Effective mass along ∇y from the ground state's density, in an orthorhombic lattice with space group Pnn2

In the infinite continuum, H = −∇² + (∇²√ρ)/√ρ has ground state √ρ, where

ρ = 1 − 0.2 C₁ − 0.6 C₂ − 0.2 C₃ − 0.6 C₄
C₁ = cos x cos y
C₂ = cos x cos z
C₃ = cos x sin z
C₄ = sin x sin y cos z

The coordinates are the phases of the reciprocal basis vectors, in which ∇² = ∂x² + 1.5∂y² + 2∂z². For small k along ∇y the lowest band is φ|k|². Bound φ = m/m*, which is also a mean-field condensate's superfluid fraction at this density.

Bounds are rounded outwards (lower ones down, upper ones up). Percentages come from the printed numbers.

For periodic u, the state √ρ exp(iκ(y + u)) has energy κ²J, where J = ⟨ρ|∇(y + u)|²⟩ is a mean over the cell. The best u is exact to order κ², so φ = min J/1.5. Subdividing the cell proves 0.11 ≤ ρ ≤ 1.89, so φ ≥ 0.11. By Cauchy–Schwarz, any conserved current also gives a lower bound. A uniform one gives φ ≥ 1/⟨1/ρ⟩ ≥ 0.77, and straight streamlines (Leggett) the mean of each line's harmonic mean, φ ≥ 0.93. At fixed y, ρ averages to 1, so no u(y) improves on φ ≤ 1.

Any u has a residual r = ∇·ρ∇(y + u), and correcting it would lower J by exactly ⟨r (−∇·ρ∇)⁻¹ r⟩. Replacing ρ there by its extremes puts the minimum between J − R/0.11 and J − R/1.89, where R = ⟨r (−∇²)⁻¹ r⟩. These 15 waves are needed, with −∇²f = tf:

wave | t | mean square
f₁ = cos x sin y | 2.5 | 1/4
f₂ = sin x cos y cos z | 4.5 | 1/8
f₃ = sin y sin z | 3.5 | 1/4
f₄ = sin y cos z | 3.5 | 1/4
f₅ = sin 2x cos y | 5.5 | 1/4
f₆ = sin 2x cos z | 6 | 1/4
f₇ = sin 2y | 6 | 1/2
f₈ = cos 2x sin y sin z | 7.5 | 1/8
f₉ = cos 2x sin y cos z | 7.5 | 1/8
f₁₀ = cos 2x sin 2y | 10 | 1/4
f₁₁ = sin 2x cos 2y cos z | 12 | 1/8
f₁₂ = sin 2x cos y sin 2z | 13.5 | 1/8
f₁₃ = sin 2x cos y cos 2z | 13.5 | 1/8
f₁₄ = sin 2y cos 2z | 14 | 1/4
f₁₅ = cos 2x sin 2y cos 2z | 18 | 1/8

∇y·∇C₁ = −1.5 f₁, ∇y·∇C₂ = 0, ∇y·∇C₃ = 0 and ∇y·∇C₄ = 1.5 f₂. So u = 0 has r = 0.3 f₁ − 0.9 f₂ and R = 0.3²×(1/4)/2.5 + 0.9²×(1/8)/4.5 ≈ 0.03150, giving 0.809 ≤ φ ≤ 0.989, which gains nothing from below. Next vary u in f₁ and f₂.

−∇·(C₁∇f₁) = (3/4) f₇ + (5/4) f₁₀
−∇·(C₂∇f₁) = (3/4) f₄ + (7/4) f₉
−∇·(C₃∇f₁) = (3/4) f₃ + (7/4) f₈
−∇·(C₄∇f₁) = (1/2) f₆ − (5/4) f₁₁
−∇·(C₁∇f₂) = f₆ + (7/4) f₁₁
−∇·(C₂∇f₂) = (7/8) f₅ + (15/8) f₁₃
−∇·(C₃∇f₂) = (15/8) f₁₂
−∇·(C₄∇f₂) = (3/8) f₇ − (5/8) f₁₀ + (7/8) f₁₄ − (9/8) f₁₅

With coefficients c₁ and c₂, J = 1.5 − 0.15 c₁ + 0.225 c₂ + 0.625 c₁² + 0.5625 c₂². Near its minimum, u = 0.12 f₁ − 0.2 f₂ has J ≈ 1.4685 and
r = 0.018 f₃ + 0.054 f₄ − 0.105 f₅ − 0.004 f₆ − 0.027 f₇ + 0.042 f₈ + 0.126 f₉ + 0.105 f₁₀ − 0.16 f₁₁ − 0.075 f₁₂ − 0.225 f₁₃ − 0.105 f₁₄ + 0.135 f₁₅.
Then R ≈ 0.00247 (its largest parts being 20% from f₅, 19% from f₁₃ and 11% from f₁₀), so 0.964 ≤ φ ≤ 0.979. The best u has the symmetry of ∇y·∇ρ, and all such waves up to a cutoff give:

symmetrized waves in u | J/1.5 ≤ | φ ≥ | φ ≤ | width/(1 − φ) | time
6 with t ≤ 4.5 | 0.979 | 0.964 | 0.979 | 64% | 5 ms
18 with t ≤ 9 | 0.9783 | 0.9686 | 0.9777 | 39% | 1 ms
42 with t ≤ 17 | 0.9771 | 0.9749 | 0.9770 | 9.0% | 2 ms
96 with t ≤ 30 | 0.97683 | 0.97637 | 0.97681 | 1.9% | 7 ms
212 with t ≤ 50 | 0.976757 | 0.976689 | 0.976753 | 0.28% | 9 ms
468 with t ≤ 84.5 | 0.9767440 | 0.9767353 | 0.9767435 | 0.035% | 32 ms

So 1.0238102 ≤ m*/m ≤ 1.0238189. Second order in ρ − 1 gives 1 − 0.03150/1.5, which is provably too high, by about 9.7% of 1 − φ. Along ∇x, φ lies in [0.9473, 0.9475], so that direction is heavier. Along ∇z, φ lies in [0.9027, 0.9029], so that direction is heavier.

Changing the modulation gives:

ρ | second order | certified φ
1 − 0.1 C₁ − 0.3 C₂ − 0.1 C₃ − 0.3 C₄ | 0.9948 | [0.9946, 0.9947]
1 − 0.6 C₂ − 0.2 C₃ − 0.6 C₄ | 0.9850 | [0.9835, 0.9836]
1 − 0.2 C₁ − 0.2 C₃ − 0.6 C₄ | 0.9790 | [0.9782, 0.9783]
1 − 0.2 C₁ − 0.6 C₂ − 0.6 C₄ | 0.9790 | [0.9768, 0.9769]
1 − 0.2 C₁ − 0.6 C₂ − 0.2 C₃ | 0.9940 | [0.9935, 0.9936]